Proving the ground-state spin of a seven-site cluster with 11 bonds as a site energy varies

The seven sites have one orbital each, and the 11 bonds are 1–2–…–7, 2–5, 2–6, 2–7, 3–6 and 4–7. The Hamiltonian is H = −t Σ hᵢⱼ + U Σ nᵢ↑nᵢ↓ + V Σ (nᵢ − 1)(nⱼ − 1), where hᵢⱼ = Σσ (c†ᵢσ cⱼσ + h.c.) hops along a bond. Here t = 1, U = 8 and V = 1.5 on the bonds, so energies are in units of t.

Let H(λ) be this Hamiltonian with the energy of site 2 raised by λ. E(S) is the finite model's lowest energy with seven electrons and total spin S. Which spin is lowest at each point of 3 ≤ λ ≤ 6?

Lower bounds are rounded down, intervals where the spin is proved are rounded inwards, and those that contain a crossing outwards. Percentages come from the printed intervals.

Values on a grid prove nothing in between, but each E is a minimum of functions linear in λ, and so is concave. It therefore lies above the chord through any two lower bounds, between their points, and below the straight line ⟨H(λ)⟩ of any one trial state, whose slope is that state's occupation of the shifted sites. The lower bounds below come from verified Cholesky factorizations (the numbers of multiplets are 784 for S = 1/2 and 392 for S = 3/2; 1.5 s in all), and the lines from the lowest state at each point, rounded upwards.

λ | E(1/2) ≥ | line above E(1/2) | E(3/2) ≥ | line above E(3/2) | other spins ≥
3 | −0.2898 | −2.9541 + 0.8882λ | −0.1237 | −2.489 + 0.7885λ | 0.5982
4.3 | 0.7952 | −2.4907 + 0.7642λ | 0.8097 | −1.9511 + 0.6421λ | 1.4685
4.5 | 0.9449 | −2.3495 + 0.7322λ | 0.9356 | −1.8413 + 0.6172λ | 1.5838
5 | 1.2860 | −1.8466 + 0.6266λ | 1.2284 | −1.54 + 0.5537λ | 1.8503
6 | 1.8033 | −0.7494 + 0.4255λ | 1.7195 | −0.862 + 0.4303λ | 2.2946

The lines above E(1/2) from λ = 3 and 4.3 meet at λ ≈ 3.7371, at a height of 0.3652. The nearest rival chord, under E(3/2), is at 0.4055 there and clears both ends too, so S = 1/2 on that whole interval. Between λ = 4.3 and 4.5, the chord under E(3/2) minus the line −2.4907 + 0.7642λ above E(1/2) goes from 0.01434 to −0.0126, which gives S = 1/2 from 4.3 up to 4.406. Between λ = 4.5 and 4.3, the chord under E(1/2) minus the line −1.8413 + 0.6172λ above E(3/2) goes from 0.0088 to −0.01746, which gives S = 3/2 from 4.5 down to 4.433. The points were chosen one at a time, each near the middle of a long stretch that was still open. Using every interval's chords and the lines from its two ends, they decide this much:

point added | proved | share of the range left open
3 and 6 | S = 1/2 on (3, 3.6); S = 3/2 on (5.69, 6) | 70%
5 | S = 1/2 on (3, 3.78); S = 3/2 on (4.76, 6) | 33%
4.5 | S = 1/2 on (3, 4.12); S = 3/2 on (4.46, 6) | 11%
4.3 | S = 1/2 on (3, 4.406); S = 3/2 on (4.433, 6) | 0.90%

The doublet and the quartet cross somewhere in 4.406 ≤ λ ≤ 4.433. At λ = 4.5 their lines' slopes are 0.7322 and 0.6172, so raising λ favours the quartet.